Delsarte–Yudin and Cohn–Woo three-point bounds for 24 axes on ℝP³ with the Yukawa repulsion exp(−3r)/r

N = 24 undirected axes in ℝ⁴ act as classical particles. Two at an angle θ have the distance r = sin θ. (As unit quaternions they are orientations of a rigid body, and θ is half the rotation angle.) The energy E sums exp(−3r)/r over all 276 pairs, and E₀ is its minimum.

Bounds are rounded outwards (lower ones down, upper ones up). The percentages that pairs and triples leave or close come from the printed bounds, and shares of the slack are rounded so that they add up.

Write exp(−3r)/r as f(t), with t = cos²θ. The zonal polynomials of ℝP³ are P₁ = (4t − 1)/3, P₂ = (16t² − 12t + 1)/5, P₃ = (64t³ − 80t² + 24t − 1)/7, P₄ = (256t⁴ − 448t³ + 240t² − 40t + 1)/9, … By the addition theorem, each structure factor S_k = 1 + (1/12) Σ_pairs P_k(t) is a sum of squares. For h = Σ c_k P_k,
E = 288 c₀ − 12 h(1) + Σ_pairs (f − h) + 12 Σ_(k≥1) c_k S_k,
so E₀ ≥ 288 c₀ − 12 h(1) if h ≤ f and c₁, c₂, … ≥ 0.

Where should h touch f? The uniform moments are ⟨t^j⟩ = 1/4, 1/8, 5/64, 7/128, … If S₁ to S_m vanished, a particle's 23 partners would have Σ t^j = 24⟨t^j⟩ − 1 = 5, 2, 7/8, 5/16, … up to j = m. Rule m, the Gauss or Radau quadrature for these sums, puts w partners at each root t of a polynomial. As f's derivatives are nonnegative, its Hermite interpolant there is an h ≤ f. Each has c_k ≥ 0, and proves E₀ ≥ 12 Σ w f. The last column is the rule's own 1 + Σ w P_(m+1)(t), which no real configuration can make negative. All entries are calculated from the unrounded t and w.
m | polynomial | t (w) | f(t) | lower bound | S_(m+1)
1 | 23t − 5 | 5/23 (23) | 0.07955 | 21.95 | −2.9
2 | t(5t − 2) | 0 (10.5), 2/5 (12.5) | 0.04979, 0.1264 | 25.231 | −0.69
3 | 56t² − 27t + 1 | 0.040 (12.86), 0.442 (10.14) | 0.05404, 0.1423 | 25.6518 | 2.1
At m = 4, the rule has a root outside (0, 1). Rule 3 has S₅ = 1.9, S₆ = −0.93, S₇ = 2.0, S₈ = 1.0, S₉ = 1.3. Imposing S_k ≥ 0 up to k = 16 gives 25.6786.

For an explicit h of degree 3, round the nodes to 0.05, 0.05, 0.45, 0.45 (doubled where h is tangent). Calculated unrounded and shown to 6 decimals, f's divided differences are
order 0: 0.055112, 0.055112, 0.145739, 0.145739
order 1: 0.113821, 0.226567, 0.42726
order 2: 0.281864, 0.501734
order 3: 0.549675
h = 0.055112 + 0.113821(t − 0.05) + 0.281864(t − 0.05)² + 0.549675(t − 0.05)²(t − 0.45)
= 0.049507 + 0.111745t − 0.020458t² + 0.549675t³
= 0.117829 + 0.304195 P₁ + 0.208324 P₂ + 0.060121 P₃.
Here f − h = (t − 0.05)²(t − 0.45)² f⁽⁴⁾(ξ)/24 ≥ 0, h(1) = 0.690469 and E₀ ≥ 25.649.

Could real particles follow rule 3? Call its shells A, B. The polynomials ℓ_a = Σ ℓ_ak P_k that are 1 on shell a and 0 on the others are 0.4778 − 1.869 P₁, 0.5222 + 1.869 P₁. Sums of their products would be uniform averages, so a pair in shell c, at t, would carry 24 Σ ℓ_ak ℓ_bk P_k(t)/n_k − ℓ_a(1)δ_bc − ℓ_b(1)δ_ac triangles with the other sides a and b, where n_k = 1, 9 counts harmonics. The table uses the unrounded t and ℓ.
ab on c | Gram determinant (best signs) | count
AA on A | 0.895 | 5.657
AB on A | 0.531 | 6.2
BB on A | 0.254 | 3.943
AA on B | 0.531 | 7.859
AB on B | 0.254 | 4.998
BB on B | 0.262 | 4.145
The counts aren't all integers.

For three distinct particles x, y, z let u = x·y, v = x·z, p = y·z − uv and q = (1 − u²)(1 − v²). The zonal polynomials of the azimuths about x become Q₀ = 1, Q₁ = p, Q₂ = (3p² − q)/2, Q₃ = (5p³ − 3pq)/2, Q₄ = (35p⁴ − 30p²q + 3q²)/8, Q₅ = (63p⁵ − 70p³q + 15pq²)/8, … Averaged over triples, for i, j of the parity of k, M_k[i, j] = 22⟨u^i v^j Q_k⟩ + ⟨u^(i+j) (1 − u²)^k⟩ is positive semidefinite, by the same addition theorem, and the Gram determinant requires q ≥ p². A semidefinite program adds this up to total degree D, and interval arithmetic verifies its bound.
D | moments | nearest shells t (w) with w > 0.06, uncertified | lower bound | seconds
12 | 33 | 0 (5.7), 0.09 (7.6), 0.45 (9.7) | no gain | 0.4
16 | 63 | 0 (4.4), 0.04 (5.1), 0.13 (3.9), 0.45 (9.2), 0.54 (0.3) | 25.6953 | 0.7
20 | 107 | 3×10⁻⁵ (6), 0.06 (4.2), 0.15 (3.2), 0.36 (1.5), 0.46 (8.1) | 25.7073 | 4.1
24 | 168 | …, 0.02 (2.5), 0.11 (5), 0.24 (1.1), 0.44 (6), 0.48 (3) | 25.7110 | 38

The best of 1000 numerical descents has, numerically, the same distances around every particle. Its pairs lie at t = 0 (×60), 0.033 (×48), 1/8 (×48), 3/8 (×48), 0.467 (×48), 1/2 (×24), where f = 0.04979, 0.05327, 0.06460, 0.1180, 0.1530, 0.1695 (at the unrounded t). Its verified energy gives 25.7110 ≤ E₀ ≤ 25.7260. Random positions average 44.08, so the correlation energy (the amount that the upper bound saves) is 18.35. Pairs alone leave 0.26% of the correlation energy. Triples close 0% of that at D = 12, 35.2% at D = 16, 60.5% at D = 20 and 68.4% at D = 24, leaving 0.082%.

At D = 20 the gain over pairs (uncertified) falls to 94% without M₀, 62% without M₁, 60% without M₂, 70% without M₃ and 92% without M₄. It stays above 95% without any one of q ≥ p² and M₅. These tests don't cover the other constraints. At D = 24, S₁ to S₇ are 0, 0, 0.0037, 2.3, 1.1, 0.41, 0.53 in the relaxed optimum (where 0 means under 10⁻⁴) and 0, 0, 0, 2.3, 1.1, 0.35, 0.80 in the trial. On the trial, the certificate's slack comes from penalized triangles (42%), M₄ (20%), M₂ (15%), M₅ (8%), M₆ (7%) and smaller terms (8%). No pair's slack can exceed the gap, so interval bounds on it show that a ground state has every r ≥ 0.33.